Lower bounds from smaller clusters, for charges (+3, −2, +3, −2) of masses (5, 5, 2, 1)

Four point charges move in continuous three-dimensional space, with H = Σ pᵢ²/2mᵢ + Σᵢ<ⱼ qᵢqⱼ/rᵢⱼ and ħ = 1. Particles 1 to 4 have charges +3, −2, +3, −2 and masses 5, 5, 2, 1. E is the bottom of the spectrum, at zero total momentum. Labels such as 12 name groups of particles. Bound E by splitting H.

Bounds are rounded outwards (lower ones down, upper ones up). Gaps, and percentages of them, come from the printed numbers.

If H is split into pieces, E is at least the sum of their ground energies. An attraction −g/r with kinetic energy νk²/2, where the momentum k is conjugate to the separation, has the ground energy −g²/(2ν). An isolated pair has ν = 1/mᵢ + 1/mⱼ:
attracting pairs | g | ν | energy alone
12 | 6 | 0.4 | −45
14 | 6 | 1.2 | −15
23 | 6 | 0.7 | −180/7
34 | 6 | 1.5 | −12

Drop the repulsions (13, 24) and divide each particle's kinetic energy equally among its attractions. Rounded down, the pairs get ν₁₂ = 0.2; ν₁₄ = 0.6; ν₂₃ = 0.35; ν₃₄ = 0.75, so E ≥ −½[36/0.2 + 36/0.6 + 36/0.35 + 36/0.75] ≥ −195.43. Better, particle 1 gives all to 12; 2 gives all to 12; 3 gives all to 23; 4 gives 0.5 to 14 and 0.5 to 34. Then ν₁₂ = 0.4; ν₁₄ = ν₂₃ = ν₃₄ = 0.5, and E ≥ −½[36/0.4 + 3 × 36/0.5] = −153.00.

At zero total momentum p₁ can be eliminated, and any combination Σcₙpₙ with cⱼ − cᵢ = 1 (and c₁ = 0) is conjugate to the separation of i and j. A semidefinite program picks
k₁₂ = p₂ + 0.646p₃ + 0.432p₄, ν₁₂ = 0.375
k₁₄ = 0.108p₂ + 0.232p₃ + p₄, ν₁₄ = 0.753
k₂₃ = −0.156p₂ + 0.844p₃ + 0.22p₄, ν₂₃ = 0.566
k₃₄ = −0.045p₂ − 0.346p₃ + 0.654p₄, ν₃₄ = 0.816
To three decimals, Σνk² is 0.399p₂² + 0.698p₃² + 1.199p₄² + 0.399p₂·p₃ + 0.4p₂·p₄ + 0.4p₃·p₄, and twice the kinetic energy is 0.4p₂² + 0.7p₃² + 1.2p₄² + 0.4p₂·p₃ + 0.4p₂·p₄ + 0.4p₃·p₄. Unrounded, the latter minus the former is positive semidefinite. So E ≥ −½[36/0.375 + 36/0.753 + 36/0.566 + 36/0.816] ≥ −125.77.

A triple can also keep part of a repulsion. Each takes a positive part of the kinetic form, which fixes its three ν (rounded here, with their shares of the isolated values; the rest of each is spent in triples that lack that pair). Its energy is at least inf (hφ)/φ for its Hamiltonian h and any φ > 0 (Barta). Here log φ is a polynomial of 255 terms in compactified distances, and Bernstein expansions verify the infimum. With optimized shares:
124: potential −1.92/r₁₂ − 2.94/r₁₄ + 3.08/r₂₄, with ν₁₂ = 0.1286 (32%), ν₁₄ = 0.3016 (25%), ν₂₄ = 0.0388 (3.2%). Its pair 12 alone would have −14.33, and the triple is above −14.496.
123: potential −4.08/r₁₂ − 5.28/r₂₃ + 5.31/r₁₃, with ν₁₂ = 0.2713 (68%), ν₂₃ = 0.4613 (66%), ν₁₃ = 0.2146 (31%). Its pair 12 alone would have −30.68, and the triple is above −30.968.
234: potential −0.72/r₂₃ − 1.32/r₃₄ + 0.92/r₂₄, with ν₂₃ = 0.1534 (22%), ν₃₄ = 0.3272 (22%), ν₂₄ = 0.0366 (3.1%). Its pair 34 alone would have −2.663, and the triple is above −2.686.
134: potential −3.06/r₁₄ − 4.68/r₃₄ + 3.69/r₁₃, with ν₁₄ = 0.7349 (61%), ν₃₄ = 1.1606 (77%), ν₁₃ = 0.0626 (8.9%). Its pair 34 alone would have −9.436, and the triple is above −9.489.
So E ≥ −14.496 − 30.968 − 2.686 − 9.489 ≥ −57.64.

From above, the separately calculated fragments 12 + 34 give E ≤ −57.00, which 200 correlated Gaussians don't improve. Relative to that energy:
pieces | E ≥ | gap | seconds
pairs, equal shares | −195.43 | 243% | –
pairs, tuned shares | −153.00 | 168% | –
pairs, mixed momenta | −125.77 | 121% | 0.04
triples | −57.64 | 1.1% | 120
Thus −57.64 ≤ E ≤ −57.00, from the row for triples. Triples close 99% of the gap that pairs leave.

The rest is uncertified. The triples' own trial energies add up to −57.11, so up to about 83% of their gap comes from bounding them, and the rest from the splitting. With the repulsions dropped, the best triples would give about −123. The last column is the loss, relative to |E|, of the best splitting without that triple and its copies.
triple | loss without it
124 | 14%
123 | 42%
234 | 1.4%
134 | 19%